H₄³⁺ as a butterfly: a lower bound from the local energy, built term by term

An electron moves around these fixed nuclei, with positions (x, y, z) in bohr:
  1: charge 1 at (0, 1.8, −0.81)
  2: charge 1 at (0, −1.8, −0.81)
  3: charge 1 at (2.7, 0, 0.81)
  4: charge 1 at (−2.7, 0, 0.81)
E is the ground-state energy. In atomic units, without the constant repulsion between the nuclei, H = −∇²/2 + V, where V is the sum over the nuclei of −(charge)/(distance from the nucleus). Write Δ for ∇².
A variational calculation with many Gaussians gives E ≈ −1.4569 (computed). The task is to prove a lower bound without a basis set.

Terms that are alike share a coefficient, and are written as sums:
  Σ is over all the nuclei
  Σ_A is over nuclei 1 and 2
  Σ_B is over nuclei 3 and 4
  Σ_K is over the pair (1, 2), 3.6 apart
  Σ_L is over the pairs (1, 3), (1, 4), (2, 3) and (2, 4), 3.6 apart
  Σ_T is over the triples (1, 2, 3) and (1, 2, 4)
Inside a sum, a, b and d are the electron's distances from the first, second and third nucleus. So |∇a| = 1 and Δa = 2/a, and c = ∇a·∇b is the cosine of the angle between the directions to the two nuclei. Also r² = x² + y² + z².

The local energy of φ = exp(−S) is
  W = Hφ/φ = V + ΔS/2 − |∇S|²/2.
For any state ψ, integration by parts gives ⟨ψ|H − W|ψ⟩ = ∫|∇ψ − ψ∇φ/φ|²/2 ≥ 0, so E ≥ inf W (Barta's inequality). Here S must be finite inside the region. It may have cusps, but no kink across a surface, which would add a delta function to W. W is concave in the coefficients of S, so optimizing them is a convex problem with one constraint for each configuration, and only a few constraints are active. Adding a multiple of f to S changes W at the rate Δf/2 − ∇S·∇f. It can raise the best bound by at most its coefficient times the sum of these rates, weighted by the active constraints' Lagrange multipliers. Limits are for ε → 0⁺. Where W diverges, the constraint is that its leading coefficient is not negative, and the rates are those of that coefficient. The rates use the printed coefficients. Multipliers and optimized values are only computed. The multipliers add up to 1, apart from those where W diverges, and negligible ones are left out. “Proved” means that W ≥ the bound was verified for all configurations by interval arithmetic on boxes, with 1/r as a coordinate far away, and with each pole bounded through its coefficient. Proved bounds are rounded down, and the gaps and their percentages come from the bounds and E as printed.

Start with S = α Σ_A(a) + β Σ_B(a), a product of orbitals on all the nuclei. W's poles at the nuclei must not be negative, so α ≥ 1 and β ≥ 1. But far away all the ∇a are parallel, so |∇S|² tends to at least 16, and the best bound is only −8. S needs each cusp only near its own nucleus.

Each new term comes from a scan of simple ones, with additive constants sized from the variational calculation. Every candidate in turn is added, with all the coefficients roughly optimized, and one is picked by how close its bound comes to the computed E, with a penalty for a long formula. The other candidates shown are sampled afterwards, favouring those that gain, but leaving out any that beat it or nearly tie. Pairs of the candidates shown are tried too, though some may be skipped. A pair is kept only if it looks clearly better than those tried that include the term picked and have no tiny coefficient. The search also tries dropping a term that it added earlier. These tries are reported only when they are adopted.

Round 1. About 140 candidates are tried for a term γf, including these:
  f = Σ_B(ln(2 + a)), Δf = Σ_B(2/(a(2 + a)) − 1/(2 + a)²).
  f = Σ_T(abd/(a + b + d)²).
  f = ln(Σ(exp(−1.2a))), for which, with m for the sum, ∇m = Σ((−1.2 exp(−1.2a))∇a), Δm = Σ((1.44 − 2.4/a) exp(−1.2a)) and Δf = Δm/m − |∇m|²/m².
  f = Σ_L((a − b)³), Δf = Σ_L(−6a²/b + 30a + 6b²/a − 30b − 12ac + 12bc).
  f = ln(1.5 Σ_A(exp(−0.5a)) + Σ_B(exp(−0.5a))).
  f = √(5 + r²), Δf = 3/√(5 + r²) − r²/((5 + r²)√(5 + r²)).
With all the coefficients optimized again:
  f | best γ | bound
  Σ_B(ln(2 + a)) | 7.5 | −3.11
  Σ_T(abd/(a + b + d)²) | 3.5 | −1.81
  ln(Σ(exp(−1.2a))) | −0.74 | −1.59
  Σ_L((a − b)³) | no gain (meaning under about 1% of what is left to gain)
  ln(1.5 Σ_A(exp(−0.5a)) + Σ_B(exp(−0.5a))) | −3.3 | −1.51
  √(5 + r²) | −2.9 | −1.88
Keep ln(1.5 Σ_A(exp(−0.5a)) + Σ_B(exp(−0.5a))), so that S = α Σ_A(a) + β Σ_B(a) + γ ln(1.5 Σ_A(exp(−0.5a)) + Σ_B(exp(−0.5a))).
With γ = −3.25, β = −0.024 and α = −0.09, E ≥ −1.514 is proved, which leaves a gap of 0.057 to the computed E.
At the optimum, the active constraints are:
  (1) (0, 1.6, −1.7), 0.91 from nucleus 1: multiplier 0.46
  (2) (0, 0, 0.4), 2.2 from nuclei 1 and 2: multiplier 0.4
  (3) (2.68, 0, 1.26), 0.45 from nucleus 3: multiplier 0.14

Round 2. About 140 candidates are tried for a term δf, including these:
  f = Σ_T(abd/(a + b + d)³).
  f = ln(Σ(exp(−a))), for which, with m for the sum, ∇m = Σ((−exp(−a))∇a), Δm = Σ((1 − 2/a) exp(−a)) and Δf = Δm/m − |∇m|²/m².
  f = Σ_K(1/(5 + ab)), Δf = Σ_K(−2a/(b(5 + ab)²) − 2b/(a(5 + ab)²) − 2c/(5 + ab)² + 2a²/(5 + ab)³ + 2b²/(5 + ab)³ + 4abc/(5 + ab)³).
  f = Σ_L(ab/(5 + a + b)), Δf = Σ_L(2a/(b(5 + a + b)) + 2b/(a(5 + a + b)) + 2c/(5 + a + b) − 2a(2 + c)/(5 + a + b)² − 2b(2 + c)/(5 + a + b)² + 4ab(1 + c)/(5 + a + b)³).
  f = Σ_K(ln(5 + ab)), Δf = Σ_K(2a/(b(5 + ab)) + 2b/(a(5 + ab)) + 2c/(5 + ab) − a²/(5 + ab)² − b²/(5 + ab)² − 2abc/(5 + ab)²).
  f = ln(2 Σ_A(exp(−1.2a)) + Σ_B(exp(−1.2a))).
With all the coefficients optimized again:
  f | rates at (1), (2), (3) | weighted sum | best δ | bound
  Σ_T(abd/(a + b + d)³) | −0.011, −0.017, 0.013 | −0.010 | −1.9 | −1.499
  ln(Σ(exp(−a))) | 0.126, 0.157, −0.916 | −0.0075 | no gain
  Σ_K(1/(5 + ab)) | 0.025, 0.00018, 0.016 | 0.014 | 0.73 | −1.506
  Σ_L(ab/(5 + a + b)) | −0.31, 0.29, 0.40 | 0.029 | 0.074 | −1.512
  Σ_K(ln(5 + ab)) | −0.10, 0.029, −0.25 | −0.069 | −0.20 | −1.505
  ln(2 Σ_A(exp(−1.2a)) + Σ_B(exp(−1.2a))) | 0.080, 0.28, −1.1 | −0.0052 | no gain
Keep Σ_T(abd/(a + b + d)³), so that S = α Σ_A(a) + β Σ_B(a) + γ ln(1.5 Σ_A(exp(−0.5a)) + Σ_B(exp(−0.5a))) + δ Σ_T(abd/(a + b + d)³).
With δ = −2, γ = −3.48, β = −0.039 and α = −0.108, E ≥ −1.502 is proved, which leaves a gap of 0.045.
At the optimum, the active constraints are:
  (1) (0, 1.59, −1.85), 1.1 from nucleus 1: multiplier 0.4
  (2) (0, 0, 0.8), 2.4 from nuclei 1 and 2: multiplier 0.32
  (3) (2.52, 0, 1.41), 0.63 from nucleus 3: multiplier 0.19
  (4) (0, 1.46, −0.78), 0.34 from nucleus 1: multiplier 0.09

Round 3. About 140 candidates are tried for a term ηf, including these:
  f = Σ_L(a/(a + b)), Δf = Σ_L(2/(a(a + b)) − 2(2 + c)/(a + b)² − 2a/(b(a + b)²) + 4a(1 + c)/(a + b)³).
  f = z/√(0.5 + r²), Δf = 3r²z/((0.5 + r²)²√(0.5 + r²)) − 5z/((0.5 + r²)√(0.5 + r²)).
  f = Σ_L(ln(a² + b²)), Δf = Σ_L(12/(a² + b²) − 4a²/(a² + b²)² − 4b²/(a² + b²)² − 8abc/(a² + b²)²).
  f = Σ_K((a − b)²), Δf = Σ_K(12 − 4a/b − 4b/a − 4c).
  f = Σ_K(ln(a² + b²)), Δf = Σ_K(12/(a² + b²) − 4a²/(a² + b²)² − 4b²/(a² + b²)² − 8abc/(a² + b²)²).
  f = x²/(2 + r²), Δf = 2/(2 + r²) − 14x²/(2 + r²)² + 8r²x²/(2 + r²)³.
  f = Σ_K(1/(a + b)), Δf = Σ_K(−2/(a(a + b)²) − 2/(b(a + b)²) + 4(1 + c)/(a + b)³).
With all the coefficients optimized again:
  f | rates at (1), (2), (3), (4) | weighted sum | best η | bound
  Σ_L(a/(a + b)) | −0.0353, −0.136, −0.193, 1.07 | 0.0020 | no gain
  z/√(0.5 + r²) | 0.32, −1.3, −0.35, 0.31 | −0.33 | −0.018 | −1.497
  Σ_L(ln(a² + b²)) | −1.05, 0.649, −0.630, 1.74 | −0.18 | −0.036 | −1.495
  Σ_K((a − b)²) | 1.8, 2.2, 0.89, −3.7 | 1.3 | 0.0028 | −1.497
  Σ_K(ln(a² + b²)) | −0.12, 0.038, −0.27, 0.77 | −0.018 | no gain
  x²/(2 + r²) | 0.13, 0.38, 0.052, 0.21 | 0.20 | 0.065 | −1.489
  Σ_K(1/(a + b)) | 0.038, 0.014, 0.022, −0.25 | 0.0014 | no gain
Keep x²/(2 + r²), so that S = α Σ_A(a) + β Σ_B(a) + γ ln(1.5 Σ_A(exp(−0.5a)) + Σ_B(exp(−0.5a))) + δ Σ_T(abd/(a + b + d)³) + ηx²/(2 + r²).
With η = 0.06, δ = −2, γ = −3.56, β = −0.05 and α = −0.122, E ≥ −1.491 is proved, which leaves a gap of 0.034.

So far, S = −0.122 Σ_A(a) − 0.05 Σ_B(a) − 3.56 ln(1.5 Σ_A(exp(−0.5a)) + Σ_B(exp(−0.5a))) − 2 Σ_T(abd/(a + b + d)³) + 0.06x²/(2 + r²)
gives E ≥ −1.491. The gap is 2.3% of the binding energy, −E.

The search went further. Those steps are left out, as each gained little or was not proved, but they did lead to a better bound. The best one proved is E ≥ −1.483, which leaves a gap of 0.026, and comes from
  S = −0.015 Σ_A(a) − 0.009 Σ_B(a) − 2.3 ln(1.5 Σ_A(exp(−0.5a)) + Σ_B(exp(−0.5a))) − 2.2 Σ_T(abd/(a + b + d)³) + 0.07x²/(2 + r²) − 0.5 ln(Σ(exp(−0.8a))) − 0.05 Σ_A(ln(2 + a²)).